C₂¹⁰⁺ at a bond length of 0.5: a lower bound from the local energy of a Jastrow function, built term by term from a shortlist

Two electrons move around these fixed nuclei, with positions (x, y, z) in bohr:
  1: charge 6 at (0, 0, −0.25)
  2: charge 6 at (0, 0, 0.25)
E is the ground-state energy. In atomic units, without the constant repulsion between the nuclei, H = −∇²/2 + V, where ∇ acts on the coordinates of both electrons, u is the distance between them, and V is 1/u plus the sum over electrons and nuclei of −(charge)/(distance). Write Δ for ∇².
A variational calculation with many Gaussians gives −62.512, a little above E (computed). The task is to prove a lower bound without a basis set.

Terms that are alike share a coefficient, and are written as sums:
  Σ is over all the nuclei
  Σ_K is over the pair (1, 2), 0.50 apart
Inside a sum, a is an electron's distance from the first nucleus and b from the second. So |∇a| = 1 and Δa = 2/a, and c = ∇a·∇b is the cosine of the angle between the directions to the two nuclei. Also r² = x² + y² + z². A term for one electron stands for its sum over both.
Terms for both electrons depend on u and, inside a sum, on the electrons' distances a₁ and a₂ from the nucleus, on Hylleraas's coordinates s = a₁ + a₂ and t = a₁ − a₂, and on the scalar product h of their positions measured from it. In those terms p = a₁a₂, and c is instead h/p, the cosine of the angle between the electrons. Then
  |∇s|² = 2, |∇t|² = 2, |∇u|² = 2, |∇h|² = (s² + t²)/2, ∇s·∇t = 0, ∇s·∇u = s(1 − c)/u, ∇s·∇h = sc, ∇t·∇u = t(1 + c)/u, ∇t·∇h = −tc, ∇u·∇h = −u, Δs = 2s/p, Δt = −2t/p, Δu = 4/u, Δh = 0.
They may also use g = Σ(1/(0.03 + a²)), v = z/√(0.05 + r²) and w = z/(0.05 + r²), with a subscript for the electron.

The local energy of φ = exp(−S) is
  W = Hφ/φ = V + ΔS/2 − |∇S|²/2.
For any state ψ, integration by parts gives ⟨ψ|H − W|ψ⟩ = ∫|∇ψ − ψ∇φ/φ|²/2 ≥ 0, so E ≥ inf W (Barta's inequality). Here S must be finite inside the region. It may have cusps, but no kink across a surface, which would add a delta function to W. W is concave in the coefficients of S, so optimizing them is a convex problem with one constraint for each configuration, and only a few constraints are active. Adding a multiple of f to S changes W at the rate Δf/2 − ∇S·∇f. It can raise the best bound by at most its coefficient times the sum of these rates, weighted by the active constraints' Lagrange multipliers. Limits are for ε → 0⁺. Where W diverges, the constraint is that its leading coefficient is not negative, and the rates are those of that coefficient. The rates use the printed coefficients. Multipliers and optimized values are only computed. The multipliers add up to 1, apart from those where W diverges, and negligible ones are left out. “Proved” means that W ≥ the bound was verified for all configurations by interval arithmetic on boxes, with 1/r as a coordinate far away, and with each pole bounded through its coefficient. In six dimensions that is costly, so only the last S is proved. To keep it affordable, the optimization holds the coefficient of each pole at a nucleus above 0.072, and that of 1/u above 0.15. The proved bound is rounded down, and the gaps and the final percentage come from the printed energies.

Start with S = α Σ(a), a product of orbitals on all the nuclei. W's poles at the nuclei must not be negative, so α ≥ 6. But far away all the ∇a are parallel, so |∇S|² tends to at least 288, and the best bound is only −144. S needs each cusp only near its own nucleus.

The first new term comes from a scan of logarithms and reciprocals of sums over the nuclei, with constants sized from the charges and the variational calculation. Every candidate in turn is added, with all the coefficients roughly optimized, and one is picked by how much of the gap to the computed E it closes, with a penalty for its length. The other candidates shown are sampled afterwards, favouring those that gain, but leaving out any that beat it or nearly tie.

Round 1. About 20 candidates are tried for a term βf, including these:
  f = ln(Σ(exp(−8a))), for which, with m for the sum, ∇m = Σ((−8 exp(−8a))∇a), Δm = Σ((64 − 16/a) exp(−8a)) and Δf = Δm/m − |∇m|²/m².
  f = ln(Σ(exp(−12a))), for which, with m for the sum, ∇m = Σ((−12 exp(−12a))∇a), Δm = Σ((144 − 24/a) exp(−12a)) and Δf = Δm/m − |∇m|²/m².
  f = ln(Σ(1/(1 + a))), for which, with m for the sum, ∇m = Σ((−1/(1 + a)²)∇a), Δm = Σ(2/(1 + a)³ − 2/(a(1 + a)²)) and Δf = Δm/m − |∇m|²/m².
  f = ln(Σ(exp(−5a))), for which, with m for the sum, ∇m = Σ((−5 exp(−5a))∇a), Δm = Σ((25 − 10/a) exp(−5a)) and Δf = Δm/m − |∇m|²/m².
With all the coefficients optimized again:
  f | best β | bound
  ln(Σ(exp(−8a))) | −0.58 | −70.5
  ln(Σ(exp(−12a))) | −0.33 | −77.0
  ln(Σ(1/(1 + a))) | −19 | −75.8
  ln(Σ(exp(−5a))) | −1.2 | −65.6
Keep ln(Σ(exp(−5a))), so that S = α Σ(a) + β ln(Σ(exp(−5a))).
Refined further, the optimum has β ≈ −1.16 and α ≈ 0.714, and before rounding gives inf W ≈ −65.6 (computed), which leaves a gap of 3.1 to the computed E.
At the optimum, the active constraints are:
  (1) electron 1 at (−0.25, 0, 0), 0.35 from nuclei 1 and 2; electron 2 at (0.25, 0, 0), 0.35 from nuclei 1 and 2; u ≈ 0.50: multiplier 0.9
  (2) electron 1 at (0, 0, 0.33), 0.080 from nucleus 2; electron 2 at (0, 0, −0.33), 0.080 from nucleus 1; u ≈ 0.66: multiplier 0.1
  (3) electron 1 at (ε, 0, 0.25), on nucleus 2; electron 2 at (0.01, 0, −0.56), 0.31 from nucleus 1; u ≈ 0.81: εW → α − 4.62β − 6 (to three digits), multiplier 3.1

Later terms often gain nothing until others are there, so a larger search, which is not shown, first makes a shortlist. From about 150 simple terms, sized in the same way, it adds many to S, picking each to reduce the mean square of W's shortfall below a goal near the computed E. It then drops the least useful of them until 10 are left, and repeats the adding and dropping twice more.
The later rounds go back to the S of round 1, and only decide in what order to add these terms, and when to stop. Each optimizes roughly with every unused one, then fully with the three that look best, and keeps the best of those. Their pairs are tried too, and the best pair is kept instead if it does clearly better and none of the three gains much alone. Only then are the pairs shown, without near-ties. A few other terms are drawn at random for comparison. They are never kept, and are left out if they nearly tie with the best of the three, or beat it.

Round 2. The shortlist has 10 candidates for a term γf, and these look best:
  f = Σ_K((a − b)⁴), Δf = Σ_K(8(a − b)³/a − 8(a − b)³/b + 24(1 − c)(a − b)²).
  f = 1/(0.1 + r²), Δf = 8r²/(0.1 + r²)³ − 6/(0.1 + r²)².
  f = ln(0.3 + u), Δf = 4/(u(0.3 + u)) − 2/(0.3 + u)².
Others, for comparison:
  f = Σ(u²/(0.3 + s)²), Δf = Σ(12/(0.3 + s)² − 8s(1 − c)/(0.3 + s)³ − 4su²/(p(0.3 + s)³) + 12u²/(0.3 + s)⁴).
  f = Σ_K(ln(0.01 + ab)), Δf = Σ_K(2a/(b(0.01 + ab)) + 2b/(a(0.01 + ab)) + 2c/(0.01 + ab) − a²/(0.01 + ab)² − b²/(0.01 + ab)² − 2abc/(0.01 + ab)²).
  f = Σ_K(ln(0.03 + ab)), Δf = Σ_K(2a/(b(0.03 + ab)) + 2b/(a(0.03 + ab)) + 2c/(0.03 + ab) − a²/(0.03 + ab)² − b²/(0.03 + ab)² − 2abc/(0.03 + ab)²).
With all the coefficients optimized again:
  f | rates at (1), (2), (3) | weighted sum | best γ | bound
  Σ_K((a − b)⁴) | 0, −11, −0.50 | −2.7 | −0.39 | −64.7
  1/(0.1 + r²) | 83, 180, 0 | 93 | 0.0048 | −65.2
  ln(0.3 + u) | −9.3, −13, 0 | −9.7 | −0.12 | −64.5
  Σ(u²/(0.3 + s)²) | −9.4, −34, −0.96 | −15 | −0.094 | −64.9
  Σ_K(ln(0.01 + ab)) | −22, −8.7, 50 | 130 | 0.00054 | −65.6
  Σ_K(ln(0.03 + ab)) | −18, 20, 17 | 39 | 0.0039 | −65.6
Keep ln(0.3 + u), so that S = α Σ(a) + β ln(Σ(exp(−5a))) + γ ln(0.3 + u).
Refined further, the optimum has γ ≈ −0.119, β ≈ −1.15 and α ≈ 0.745, and before rounding gives inf W ≈ −64.47 (computed), which leaves a gap of 2.0.
At the optimum, the active constraints are:
  (1) electron 1 at (0.03, 0, 0.33), 0.085 from nucleus 2; electron 2 at (0.21, 0, −0.07), 0.28 from nucleus 1; u ≈ 0.44: multiplier 0.44
  (2) electron 1 at (0.19, 0, 0.13), 0.22 from nucleus 2; electron 2 at (0.19, 0, −0.13), 0.22 from nucleus 1; u ≈ 0.26: multiplier 0.31
  (3) electron 1 at (−0.24, 0, 0), 0.35 from nuclei 1 and 2; electron 2 at (0.24, 0, 0), 0.35 from nuclei 1 and 2; u ≈ 0.48: multiplier 0.25
  (4) electron 1 at (ε, 0, 0.25), on nucleus 2; electron 2 at (0.01, 0, −0.56), 0.31 from nucleus 1; u ≈ 0.81: εW → α − 4.62β − 6 (to three digits), multiplier 0.65

Round 3. The shortlist has nine candidates for a term δf, and these look best:
  f = 1/(0.1 + r²).
  f = Σ_K((a − b)⁴).
  f = 1/(0.03 + r²), Δf = 8r²/(0.03 + r²)³ − 6/(0.03 + r²)².
Others, for comparison:
  f = Σ(u/(0.3 + s)), Δf = Σ(4/(u(0.3 + s)) − 2s(1 − c)/(u(0.3 + s)²) − 2su/(p(0.3 + s)²) + 4u/(0.3 + s)³).
  f = Σ_K(1/(0.03 + ab)), Δf = Σ_K(−2a/(b(0.03 + ab)²) − 2b/(a(0.03 + ab)²) − 2c/(0.03 + ab)² + 2a²/(0.03 + ab)³ + 2b²/(0.03 + ab)³ + 4abc/(0.03 + ab)³).
With all the coefficients optimized again:
  f | rates at (1), (2), (3), (4) | weighted sum | best δ | bound
  1/(0.1 + r²) | 95, 13, 64, 0 | 62 | 0.0027 | −64.36
  Σ_K((a − b)⁴) | −4.4, 1.1, 0, −0.50 | −1.9 | −0.26 | −64.20
  1/(0.03 + r²) | 470, 380, 510, 0 | 450 | 0.00020 | −64.39
  Σ(u/(0.3 + s)) | −7.31, 19.8, −11.1, −0.657 | −0.28 | no gain (meaning under about 1% of what is left to gain)
  Σ_K(1/(0.03 + ab)) | 450, 230, 170, −560 | −52 | no gain
Keep Σ_K((a − b)⁴), so that S = α Σ(a) + β ln(Σ(exp(−5a))) + γ ln(0.3 + u) + δ Σ_K((a − b)⁴).
Refined further, the optimum has δ ≈ −0.257, γ ≈ −0.0847, β ≈ −1.11 and α ≈ 0.812, and before rounding gives inf W ≈ −64.2 (computed), which leaves a gap of 1.7.
At the optimum, the active constraints are:
  (1) electron 1 at (0.104, 0, 0.283), 0.11 from nucleus 2; electron 2 at (0.202, 0, −0.126), 0.24 from nucleus 1; u ≈ 0.42: multiplier 0.84
  (2) electron 1 at (−0.25, 0, 0), 0.35 from nuclei 1 and 2; electron 2 at (0.25, 0, 0), 0.35 from nuclei 1 and 2; u ≈ 0.50: multiplier 0.16

Round 4. The shortlist has eight candidates for a term ηf, and these look best:
  f = (v₁ − v₂)².
  f = (v₁ − v₂)²/(0.3 + u).
  f = v₁v₂.
Others, for comparison:
  f = z²/√(0.03 + r²), Δf = −7z²/((0.03 + r²)√(0.03 + r²)) + 3r²z²/((0.03 + r²)²√(0.03 + r²)) + 2/√(0.03 + r²).
  f = w₁w₂.
With all the coefficients optimized again:
  f | rates at (1), (2) | weighted sum | best η | bound
  (v₁ − v₂)² | −12, 18 | −7.2 | −0.051 | −64.04
  (v₁ − v₂)²/(0.3 + u) | −32, 22 | −23 | −0.031 | −63.70
  v₁v₂ | 3.9, 0 | 3.3 | 0.16 | −63.92
  z²/√(0.03 + r²) | −0.76, 6.6 | 0.42 | no gain
  w₁w₂ | 27, 0 | 23 | 0.011 | −64.04
Keep (v₁ − v₂)²/(0.3 + u), so that S = α Σ(a) + β ln(Σ(exp(−5a))) + γ ln(0.3 + u) + δ Σ_K((a − b)⁴) + η(v₁ − v₂)²/(0.3 + u).
Refined further, the optimum has η ≈ −0.0313, δ ≈ −0.502, γ ≈ −0.128, β ≈ −1.04 and α ≈ 0.993, and before rounding gives inf W ≈ −63.7 (computed), which leaves a gap of 1.2.
At the optimum, the active constraints are:
  (1) electron 1 at (−0.17, 0, 0.26), 0.17 from nucleus 2; electron 2 at (0.18, 0, −0.26), 0.18 from nucleus 1; u ≈ 0.63: multiplier 0.4
  (2) electron 1 at (−0.23, 0, 0), 0.34 from nuclei 1 and 2; electron 2 at (0.23, 0, 0), 0.34 from nuclei 1 and 2; u ≈ 0.46: multiplier 0.31
  (3) electron 1 at (0.082, 0, 0.246), 0.082 from nucleus 2; electron 2 at (0.302, 0, −0.022), 0.38 from nucleus 1; u ≈ 0.35: multiplier 0.29
  (4) electron 1 at (ε, 0, 0.25), on nucleus 2; electron 2 at (0.21, 0, 0.07), 0.28 from nucleus 2; u ≈ 0.28: εW → α − 4.62β − 0.5δ − 6 (to three digits), multiplier 1.3
  (5) electron 1 at (0.07, 0, 0), 0.26 from nuclei 1 and 2; electron 2 at (0.07, −0.6ε, −0.8ε), 0.26 from nuclei 1 and 2; u → 0: εW → 6.67γ + 1 (to three digits), multiplier 0.61

Round 5. The shortlist has seven candidates for a term ζf, and these look best:
  f = Σ(ln(0.1 + a²)), Δf = Σ(6/(0.1 + a²) − 4a²/(0.1 + a²)²).
  f = 1/(0.03 + r²).
  f = 1/(0.1 + r²).
Others, for comparison:
  f = Σ(u²/(0.3 + s)), Δf = Σ(12/(0.3 + s) − 4s(1 − c)/(0.3 + s)² − 2su²/(p(0.3 + s)²) + 4u²/(0.3 + s)³).
  f = Σ(u²/(0.3 + s + u)²), Δf = Σ(12/(0.3 + s + u)² − 8s(1 − c)/(0.3 + s + u)³ − 24u/(0.3 + s + u)³ − 4su²/(p(0.3 + s + u)³) + 12su(1 − c)/(0.3 + s + u)⁴ + 24u²/(0.3 + s + u)⁴).
  f = Σ(u²/(1 + s)²), Δf = Σ(12/(1 + s)² − 8s(1 − c)/(1 + s)³ − 4su²/(p(1 + s)³) + 12u²/(1 + s)⁴).
  f = Σ(a²/(0.5 + a)), Δf = Σ(6/(0.5 + a) − 6a/(0.5 + a)² + 2a²/(0.5 + a)³).
With all the coefficients optimized again:
  f | rates at (1), (2), (3), (4), (5) | weighted sum | best ζ | bound
  Σ(ln(0.1 + a²)) | −6.4, −4.3, 4.8, 0, 0 | −2.5 | −0.0090 | −63.69
  1/(0.03 + r²) | 370, 500, 350, 0, 0 | 400 | 0.00016 | −63.65
  1/(0.1 + r²) | 100, 47, 62, 0, 0 | 73 | 0.0031 | −63.53
  Σ(u²/(0.3 + s)) | −13, −6.9, 12, −0.23, 0 | −4.2 | no gain
  Σ(u²/(0.3 + s + u)²) | −3.1, −3.1, 3.3, −0.25, 0 | −1.6 | no gain
  Σ(u²/(1 + s)²) | −4.4, −2.5, 4.0, −0.074, 0 | −1.5 | no gain
  Σ(a²/(0.5 + a)) | −0.99, 1.1, 1.7, 0, 0 | 0.44 | 0.11 | −63.68
Keep 1/(0.1 + r²), so that S = α Σ(a) + β ln(Σ(exp(−5a))) + γ ln(0.3 + u) + δ Σ_K((a − b)⁴) + η(v₁ − v₂)²/(0.3 + u) + ζ/(0.1 + r²).
Refined further, the optimum has ζ ≈ 0.00309, η ≈ −0.0269, δ ≈ −0.456, γ ≈ −0.128, β ≈ −1.04 and α ≈ 1.04, and before rounding gives inf W ≈ −63.53 (computed), which leaves a gap of 1.0.
At the optimum, the active constraints are:
  (1) electron 1 at (0.039, 0.148, 0.286), 0.16 from nucleus 2; electron 2 at (0.153, 0, −0.286), 0.16 from nucleus 1; u ≈ 0.60: multiplier 0.54
  (2) electron 1 at (0.04, 0, 0), 0.25 from nuclei 1 and 2; electron 2 at (0.28, 0, 0), 0.38 from nuclei 1 and 2; u ≈ 0.24: multiplier 0.32
  (3) electron 1 at (0.087, 0, 0.254), 0.087 from nucleus 2; electron 2 at (0.313, 0, −0.051), 0.37 from nucleus 1; u ≈ 0.38: multiplier 0.14
  (4) electron 1 at (ε, 0, 0.25), on nucleus 2; electron 2 at (0.07, 0, 0.44), 0.20 from nucleus 2; u ≈ 0.20: εW → α − 4.62β − 0.5δ − 6 (to three digits), multiplier 0.86
  (5) electron 1 at (0.02, 0, 0), 0.25 from nuclei 1 and 2; electron 2 at (0.02 + 0.9ε, −0.2ε, −0.3ε), 0.25 from nuclei 1 and 2; u → 0: εW → 6.88γ + 1.03 (to three digits), multiplier 0.13

Round 6. The shortlist has six candidates for a term κf, and these look best:
  f = (v₁ − v₂)².
  f = v₁v₂.
  f = 1/(0.03 + r²).
Others, for comparison:
  f = Σ(u/(1 + s)²), Δf = Σ(4/(u(1 + s)²) − 4s(1 − c)/(u(1 + s)³) − 4su/(p(1 + s)³) + 12u/(1 + s)⁴).
  f = Σ_K(1/(0.1 + ab)), Δf = Σ_K(−2a/(b(0.1 + ab)²) − 2b/(a(0.1 + ab)²) − 2c/(0.1 + ab)² + 2a²/(0.1 + ab)³ + 2b²/(0.1 + ab)³ + 4abc/(0.1 + ab)³).
With all the coefficients optimized again:
  f | rates at (1), (2), (3), (4), (5) | weighted sum | best κ | bound
  (v₁ − v₂)² | −29, 27, −4.4, 0, 0 | −7.6 | −0.014 | −63.50
  v₁v₂ | 8.3, 0, 0.51, 0, 0 | 4.6 | 0.041 | −63.46
  1/(0.03 + r²) | 380, −2500, 370, 0, 0 | −540 | −0.000060 | −63.51
  Σ(u/(1 + s)²) | −1.7, 2.7, 2.9, −0.23, 1.8 | 0.39 | no gain
  Σ_K(1/(0.1 + ab)) | 120, 2.1, 0.41, −50, 0 | 23 | no gain
Some pairs, as κf + νg:
  f | g | best κ, ν | bound
  v₁v₂ | (v₁ − v₂)² | 0.11, 0.037 | −63.43
  (v₁ − v₂)² | 1/(0.03 + r²) | −0.013, −0.00013 | −63.45
Keep v₁v₂ and (v₁ − v₂)², so that S = α Σ(a) + β ln(Σ(exp(−5a))) + γ ln(0.3 + u) + δ Σ_K((a − b)⁴) + η(v₁ − v₂)²/(0.3 + u) + ζ/(0.1 + r²) + κv₁v₂ + ν(v₁ − v₂)².
Refined further, the optimum has ν ≈ 0.0377, κ ≈ 0.113, ζ ≈ 0.00367, η ≈ −0.0233, δ ≈ −0.405, γ ≈ −0.112, β ≈ −1.09 and α ≈ 0.897, and before rounding gives inf W ≈ −63.43 (computed), which leaves a gap of 0.92.
At the optimum, the active constraints are:
  (1) electron 1 at (−0.087, 0.135, 0.254), 0.16 from nucleus 2; electron 2 at (0.161, 0, −0.254), 0.16 from nucleus 1; u ≈ 0.58: multiplier 0.32
  (2) electron 1 at (0.1, 0, 0.25), 0.10 from nucleus 2; electron 2 at (0.28, 0, −0.07), 0.33 from nucleus 1; u ≈ 0.37: multiplier 0.25
  (3) electron 1 at (−0.08, 0, 0), 0.26 from nuclei 1 and 2; electron 2 at (0.22, 0, 0), 0.33 from nuclei 1 and 2; u ≈ 0.30: multiplier 0.16
  (4) electron 1 at (−0.16, 0, 0.31), 0.17 from nucleus 2; electron 2 at (0.02, 0, 0.02), 0.23 from nucleus 2; u ≈ 0.34: multiplier 0.14
  (5) electron 1 at (0.044, 0, 0.304), 0.070 from nucleus 2; electron 2 at (0.22, 0, 0.514), 0.34 from nucleus 2; u ≈ 0.27: multiplier 0.13

Round 7. The shortlist has four candidates for a term τf, and these look best:
  f = 1/(0.03 + r²).
  f = (g₁ − g₂)²/(0.3 + u).
  f = Σ(ln(0.1 + a²)).
Others, for comparison:
  f = Σ(h²/(0.2 + s)⁴), Δf = Σ((s² + t²)/(0.2 + s)⁴ − 8h²s/(p(0.2 + s)⁵) − 16hsc/(0.2 + s)⁵ + 40h²/(0.2 + s)⁶).
  f = Σ_K(ln(0.01 + (a − b)²)), Δf = Σ_K(4(a − b)/(a(0.01 + (a − b)²)) − 4(a − b)/(b(0.01 + (a − b)²)) + 4(1 − c)/(0.01 + (a − b)²) + 8(a − b)²(c − 1)/(0.01 + (a − b)²)²).
  f = Σ_K(1/(a² + b²)), Δf = Σ_K(−12/(a² + b²)² + 8a²/(a² + b²)³ + 8b²/(a² + b²)³ + 16abc/(a² + b²)³).
  f = (g₁ + g₂)/(0.5 + u).
With all the coefficients optimized again:
  f | rates at (1), (2), (3), (4), (5) | weighted sum | best τ | bound
  1/(0.03 + r²) | 370, 390, −1300, −2900, 330 | −360 | −0.000075 | −63.41
  (g₁ − g₂)²/(0.3 + u) | 26000, −13000, 1100, 13000, −110000 | −7200 | no gain
  Σ(ln(0.1 + a²)) | −0.39, 2.2, 22, 21, −21 | 4.2 | 0.047 | −63.32
  Σ(h²/(0.2 + s)⁴) | 0.76, −0.37, 0.72, −0.13, −1.5 | 0.053 | no gain
  Σ_K(ln(0.01 + (a − b)²)) | −30, −12, 590, 230, −54 | 110 | 0.00073 | −63.40
  Σ_K(1/(a² + b²)) | 89, 81, −210, −310, 98 | −16 | −0.0018 | −63.41
  (g₁ + g₂)/(0.5 + u) | 890, −430, 540, 670, −1600 | 150 | 0.00021 | −63.41
Keep Σ(ln(0.1 + a²)), so that S = α Σ(a) + β ln(Σ(exp(−5a))) + γ ln(0.3 + u) + δ Σ_K((a − b)⁴) + η(v₁ − v₂)²/(0.3 + u) + ζ/(0.1 + r²) + κv₁v₂ + ν(v₁ − v₂)² + τ Σ(ln(0.1 + a²)).
Refined further, the optimum has τ ≈ 0.0475, ν ≈ 0.0768, κ ≈ 0.187, ζ ≈ 0.00532, η ≈ −0.0214, δ ≈ −0.366, γ ≈ −0.0992, β ≈ −1.13 and α ≈ 0.667, and before rounding gives inf W ≈ −63.32 (computed), which leaves a gap of 0.81.
At the optimum, the active constraints are:
  (1) electron 1 at (0.083, 0, 0.233), 0.085 from nucleus 2; electron 2 at (0.347, 0, −0.053), 0.40 from nucleus 1; u ≈ 0.39: multiplier 0.36
  (2) electron 1 at (0.185, 0.001, −0.257), 0.19 from nucleus 1; electron 2 at (−0.185, 0, 0.257), 0.19 from nucleus 2; u ≈ 0.63: multiplier 0.28
  (3) electron 1 at (−0.01, 0, 0.06), 0.19 from nucleus 2; electron 2 at (0.34, 0, −0.04), 0.40 from nucleus 1; u ≈ 0.36: multiplier 0.25
  (4) electron 1 at (0.02, 0, 0.3), 0.054 from nucleus 2; electron 2 at (0.1, 0, 0.58), 0.34 from nucleus 2; u ≈ 0.29: multiplier 0.1
  (5) electron 1 at (−0.01, 0, 0.04), 0.21 from nucleus 2; electron 2 at (0.18, 0, 0.39), 0.23 from nucleus 2; u ≈ 0.40: multiplier 0.01

Round 8. The shortlist has three candidates for a term ξf:
  f = (g₁ − g₂)²/(0.5 + u).
  f = 1/(0.03 + r²).
  f = (g₁ − g₂)²/(0.3 + u).
Another, for comparison:
  f = Σ(t²/(0.2 + s + u)), Δf = Σ(4/(0.2 + s + u) − 4t²/(p(0.2 + s + u)) − 4t²(2 + c)/(u(0.2 + s + u)²) − 2st²/(p(0.2 + s + u)²) + 4st²(1 − c)/(u(0.2 + s + u)³) + 8t²/(0.2 + s + u)³).
With all the coefficients optimized again:
  f | rates at (1), (2), (3), (4), (5) | weighted sum | best ξ | bound
  (g₁ − g₂)²/(0.5 + u) | −41000, 16000, −6400, −120000, −2700 | −24000 | −0.0000050 | −63.26
  1/(0.03 + r²) | 270, 370, −2200, 360, −2700 | −340 | −0.00021 | −63.27
  (g₁ − g₂)²/(0.3 + u) | −55000, 19000, −8400, −170000, −3500 | −34000 | −0.0000040 | −63.25
  Σ(t²/(0.2 + s + u)) | −3.5, 2.9, −0.51, −9.6, −1.4 | −1.5 | −0.034 | −63.29
Some pairs, as ξf + θg:
  f | g | best ξ, θ | bound
  (g₁ − g₂)²/(0.3 + u) | 1/(0.03 + r²) | −0.0000051, −0.00029 | −63.19
  (g₁ − g₂)²/(0.5 + u) | 1/(0.03 + r²) | −0.0000060, −0.00027 | −63.20
  (g₁ − g₂)²/(0.3 + u) | (g₁ − g₂)²/(0.5 + u) | −0.000073, 0.000091 | −63.17
Keep (g₁ − g₂)²/(0.3 + u) and (g₁ − g₂)²/(0.5 + u), so that S = α Σ(a) + β ln(Σ(exp(−5a))) + γ ln(0.3 + u) + δ Σ_K((a − b)⁴) + η(v₁ − v₂)²/(0.3 + u) + ζ/(0.1 + r²) + κv₁v₂ + ν(v₁ − v₂)² + τ Σ(ln(0.1 + a²)) + ξ(g₁ − g₂)²/(0.3 + u) + θ(g₁ − g₂)²/(0.5 + u).
Refined further, the optimum has θ ≈ 0.0000945, ξ ≈ −0.0000752, τ ≈ 0.0619, ν ≈ 0.104, κ ≈ 0.23, ζ ≈ 0.00547, η ≈ −0.0312, δ ≈ −0.377, γ ≈ −0.128, β ≈ −1.14 and α ≈ 0.606, and before rounding gives inf W ≈ −63.17 (computed), which leaves a gap of 0.66.
At the optimum, the active constraints with the largest multipliers, apart from those where W diverges, are:
  (1) electron 1 at (0.07, 0.082, 0.253), 0.11 from nucleus 2; electron 2 at (0.339, 0, −0.091), 0.37 from nucleus 1; u ≈ 0.44: multiplier 0.47
  (2) electron 1 at (−0.19, 0, 0.29), 0.19 from nucleus 2; electron 2 at (0.19, 0, −0.29), 0.19 from nucleus 1; u ≈ 0.69: multiplier 0.18
  (3) electron 1 at (0, 0, 0.08), 0.17 from nucleus 2; electron 2 at (0.35, 0, −0.01), 0.42 from nucleus 1; u ≈ 0.36: multiplier 0.18
  (4) electron 1 at (0.12, 0, 0.26), 0.12 from nucleus 2; electron 2 at (0.01, 0, 0.06), 0.19 from nucleus 2; u ≈ 0.23: multiplier 0.13

Round 9. The shortlist has one candidate for a term ωf:
  f = 1/(0.03 + r²).
With all the coefficients optimized again:
  f | best ω | bound
  1/(0.03 + r²) | −0.00038 | −63.09
Keep 1/(0.03 + r²), so that S = α Σ(a) + β ln(Σ(exp(−5a))) + γ ln(0.3 + u) + δ Σ_K((a − b)⁴) + η(v₁ − v₂)²/(0.3 + u) + ζ/(0.1 + r²) + κv₁v₂ + ν(v₁ − v₂)² + τ Σ(ln(0.1 + a²)) + ξ(g₁ − g₂)²/(0.3 + u) + θ(g₁ − g₂)²/(0.5 + u) + ω/(0.03 + r²).
Refined further, the optimum has ω ≈ −0.000384, θ ≈ 0.000103, ξ ≈ −0.0000835, τ ≈ 0.0649, ν ≈ 0.0947, κ ≈ 0.22, ζ ≈ 0.0092, η ≈ −0.0298, δ ≈ −0.423, γ ≈ −0.127, β ≈ −1.12 and α ≈ 0.679, and before rounding gives inf W ≈ −63.09 (computed), which leaves a gap of 0.58.

With the coefficients rounded one at a time, optimizing the rest again, and with room left for the interval arithmetic,
  S = 0.703 Σ(a) − 1.116 ln(Σ(exp(−5a))) − 0.127 ln(0.3 + u) − 0.43 Σ_K((a − b)⁴) − 0.03(v₁ − v₂)²/(0.3 + u) + 0.009/(0.1 + r²) + 0.21v₁v₂ + 0.09(v₁ − v₂)² + 0.06 Σ(ln(0.1 + a²)) − 0.000081(g₁ − g₂)²/(0.3 + u) + 0.0001(g₁ − g₂)²/(0.5 + u) − 0.0004/(0.03 + r²)
is proved to give E ≥ −63.15. Without the electrons' repulsion the energy would be −65.58 (computed), so the bound recovers about 79% of what the repulsion adds.